Temple's bound with a proved gap for a 12-site piece of the triangular lattice in the Hubbard model

The sites, with one orbital each, lie on a triangular grid:

         1
   2   3   4       5
 6   7   8   9  10
          11  12

The 20 nearest-neighbour bonds are 2–3–4, 6–7–8–9–10, 11–12, 1–3, 1–4, 2–6, 2–7, 3–7, 3–8, 4–8, 4–9, 5–10, 8–11, 9–11, 9–12 and 10–12. The Hamiltonian is H = −t Σ hᵢⱼ + U Σ nᵢ↑nᵢ↓, where hᵢⱼ = Σσ (c†ᵢσ cⱼσ + h.c.) hops along a bond. Here t = −1 and U = 3, so energies are in units of |t|.

With four electrons and total spin 0, this finite lattice model has 1,716 multiplets, with energies E₀ ≤ E₁ ≤ …. We bound E₀ from both sides, using only products of the Hamiltonian with vectors.

Bounds are rounded outwards: lower ones (including Temple's ρ) down, and upper ones (the mean energies) up. Differences and percentages come from the printed numbers.

Temple's inequality says that a state with mean energy m and variance σ² gives E₀ ≥ m − σ²/(ρ − m), provided that m < ρ ≤ E₁. It follows from ⟨(H − E₀)(H − ρ)⟩ ≥ 0. A Ritz value for E₁ is an upper bound, so it can't serve as ρ. But the repulsion is positive, so no level Eⱼ falls as U grows, and at U = 0 all are known. The one-electron levels are −2.0966, −2.0407, −1.7106, −1.4351, −0.8931, −0.5893, −0.3337, 0.1107, 0.9201, 1.5648, 2.6419 and 3.8615. Listing their occupations from the lowest up, the free singlets begin:

level | occupations | energy
E₀ | 22 | −8.2746
E₁ | 211 | −7.9445
E₂ | 121 | −7.8886
E₃ | 2101 | −7.6690
E₄ | 202 | −7.6144
E₅ | 1201 | −7.6131
E₆ | 112 | −7.5585
E₇ | 022 | −7.5026
E₈ | 2011 | −7.3389
E₉–E₁₀ | 1111 | −7.2830
E₁₁ | 0211 | −7.2271
E₁₂ | 21001 | −7.1270

The free E₁ gives ρ = −7.945, but at U = 3 the best trial state has m = −7.511045, which is above it. So start from E₁₂ ≥ −7.127 and raise U in steps, with the start and the steps planned from the numerical low spectrum up to the final U. Eⱼ ≥ x means that at most j levels lie below x, so finding i of them in a window under x leaves at most j − i below the window, there and at all larger U. Residuals verify each value to 10⁻⁴ (0.1 s in all, without the planning).

U | known | eigenvalues found below that | conclusion
0.2 | E₁₂ ≥ −7.127 | −7.1399, −7.1953, −7.2182, −7.2645 | E₈ ≥ −7.265
0.45 | E₈ ≥ −7.265 | −7.2792 | E₇ ≥ −7.280
0.7 | E₇ ≥ −7.280 | −7.2944, −7.3356, −7.3411 | E₄ ≥ −7.342
1 | E₄ ≥ −7.342 | −7.35193 | E₃ ≥ −7.353
1.55 | E₃ ≥ −7.353 | −7.3588 | E₂ ≥ −7.359
1.95 | E₂ ≥ −7.359 | −7.3704 | E₁ ≥ −7.371

So ρ = −7.371 is valid at U = 3, whereas such a chain from E₉ or E₁₁ is estimated to end near −7.60. The trial states are Lanczos vectors grown from the free ground singlet, which has Σ⟨nᵢ↑nᵢ↓⟩ = 0.0045 + 0.0191 + 0.0913 + 0.0576 + 0.0011 + 0.0015 + 0.0104 + 0.1429 + 0.0761 + 0.0197 + 0.0420 + 0.0063 = 0.4725, and so m ≈ −8.2746 + 3×0.4725. The tridiagonal matrix begins with −6.86, −0.39, 1.91, 3.47, 4.93 on its diagonal and 1.73, 3.71, 5.15, 5.84 beside it. Lehmann's bound is Temple's for the vector of the same Krylov space that makes it highest. Widths are shares of the 0.655 that m gains in all.

Lanczos steps | m ≥ E₀ | σ² | ρ − m | Temple | width | Lehmann | width
0 | −6.856 | 2.99 | −0.515 | no bound | – | no bound | –
1 | −7.290 | 0.816 | −0.081 | no bound | – | no bound | –
2 | −7.398 | 0.372 | 0.027 | −21.2 | 2107% | −19.1 | 1787%
3 | −7.4473 | 0.220 | 0.0763 | −10.34 | 442% | −9.23 | 272%
4 | −7.4748 | 0.112 | 0.1038 | −8.56 | 166% | −8.08 | 92%
6 | −7.499 | 0.0372 | 0.128 | −7.79 | 44% | −7.64 | 22%
8 | −7.50727 | 0.01073 | 0.13627 | −7.587 | 12% | −7.543 | 5.5%
10 | −7.5097 | 0.00316 | 0.1387 | −7.533 | 3.6% | −7.520 | 1.6%
12 | −7.5105 | 0.00109 | 0.1395 | −7.5184 | 1.2% | −7.5138 | 0.50%
15 | −7.510849 | 0.000343 | 0.139849 | −7.5134 | 0.39% | −7.51160 | 0.11%
20 | −7.51102 | 0.000060 | 0.14002 | −7.51145 | 0.066% | −7.51114 | 0.018%
25 | −7.511045 | 0.0000052 | 0.140045 | −7.511083 | 0.0058% | −7.511058 | 0.0020%

Taking E₀ ≈ −7.511045, after six steps the upper bound is off by 0.012 and Temple's by 0.28. The inequality allows the admixed states to sit at ρ, 0.140 above E₀, while their typical excitation energy σ²/(m − E₀) is 0.0372/0.012 ≈ 3.1. The numerical E₁ ≈ −7.244 in place of ρ would narrow Temple's last bracket by a factor of 1.91. Temple's last bound is −7.511083, and Lehmann's best gives −7.511058 ≤ E₀ ≤ −7.511045. This singlet is nondegenerate, with the next at least 0.140045 higher.